A particle in a convex heptagon

The vertices are A(0, 0), B(2, 0), C(5, 1), D(5, 4), E(4, 5), F(1, 5) and G(0, 1). Bound the lowest eigenvalue λ of the continuum −∇² with hard walls.

Bounds are rounded outwards (lower ones down, upper ones up), and mean energies are rounded up. Gaps and errors come from the printed bounds.

Each side has a linear function d that vanishes on it, and a point's distance from it is d/|∇d|.

side | function | length | value at (3, 3) | length/distance
AB | d₁ = y | 2 | 3 | 2/3
BC | d₂ = 3y + 2 − x | √10 | 8 | 5/4
CD | d₃ = 5 − x | 3 | 2 | 3/2
DE | d₄ = 9 − x − y | √2 | 3 | 2/3
EF | d₅ = 5 − y | 3 | 2 | 3/2
FG | d₆ = 4x + 1 − y | √17 | 10 | 17/10
GA | d₇ = x | 1 | 3 | 1/3

The area is S = 21, the perimeter P = 17.6996, and the last column adds up to Q = 7.6167. As d₂ + 11d₃ + 3d₆ = 60, the inradius is R ≤ 60/(√10 + 11 + 3√17) ≤ 2.262. With j = 2.4048255… the first zero of J₀, the classical inequalities for convex regions give:

name | inequality | bound
Hersch | λ ≥ (π/2R)² | 0.4822
Makai | λ ≥ (πP/4S)² | 0.4381
Faber–Krahn | λ ≥ πj²/S | 0.8651
Pólya–Szegő | λ ≤ j²Q/2S | 1.049
Pólya | λ ≤ (πP/2S)² | 1.753

Next, |∇ψ|² = (∂yψ)² + (∂xψ)². The longest chords in these directions are 5×(0, 1) (between F and (1, 0)) and 5×(1, 0) (between G and C). On a chord t×v, the squared derivative along v costs at least π²/t², so λ ≥ π²(1/25 + 1/25) ≥ 0.7895.

Barta's bound is the infimum of −∇²φ/φ for a positive φ. With φ = d₁^0.5 d₂^0.5 d₃^0.9 d₄^0.1 d₅^0.8 d₆^0.8 d₇^0.2 that ratio is

0.25/d₁² + 2.5/d₂² + 0.09/d₃² + 0.18/d₄² + 0.16/d₅² + 2.72/d₆² + 0.16/d₇² − 1.5/(d₁d₂) + 0.1/(d₁d₄) + 0.8/(d₁d₅) + 0.8/(d₁d₆) − 0.9/(d₂d₃) + 0.2/(d₂d₄) + 2.4/(d₂d₅) + 5.6/(d₂d₆) + 0.2/(d₂d₇) − 0.18/(d₃d₄) + 5.76/(d₃d₆) + 0.36/(d₃d₇) − 0.16/(d₄d₅) + 0.48/(d₄d₆) + 0.04/(d₄d₇) − 1.28/(d₅d₆) − 1.28/(d₆d₇).

Exact Bernstein coefficients on 19 triangles show it to be at least 0.675. At (2.9, 2.6), where d = (2.6, 6.9, 2.1, 3.5, 2.4, 10, 2.9), it is 0.6772. This bound is below Faber–Krahn's.

Crouzeix–Raviart elements prove λ₂ ≥ 2.11, so Temple's bound is mean − variance/(2.11 − mean). The trial states are d₁d₂d₃d₄d₅d₆d₇ times a polynomial. The mean energy and variance below belong to the polynomial that is best for Temple, and Rayleigh's upper bound has its own.

degree | terms | mean | variance | Temple | Rayleigh | gap/Rayleigh | time
0 | 1 | 0.9873 | 0.5258 | 0.5189 | 0.9873 | 47% | 8 ms
1 | 3 | 1.0302 | 0.49647 | 0.5704 | 0.9870 | 42% | 10 ms
2 | 6 | 1.0233 | 0.412 | 0.6441 | 0.9522 | 32% | 10 ms
4 | 15 | 1.01127 | 0.29444 | 0.7432 | 0.9397 | 21% | 20 ms
6 | 28 | 1.0089 | 0.2289 | 0.8010 | 0.9357 | 14% | 40 ms
8 | 45 | 1.0051 | 0.1887 | 0.8343 | 0.9343 | 11% | 60 ms

Lehmann–Goerisch with 846 quintic finite-element functions gives 0.9330153 ≤ λ ≤ 0.9330162. Measured from the latter, Temple's error at degree 8 is about 77 times Rayleigh's. At G, with 166.0°, ψ grows as r^1.08, but these polynomials as r².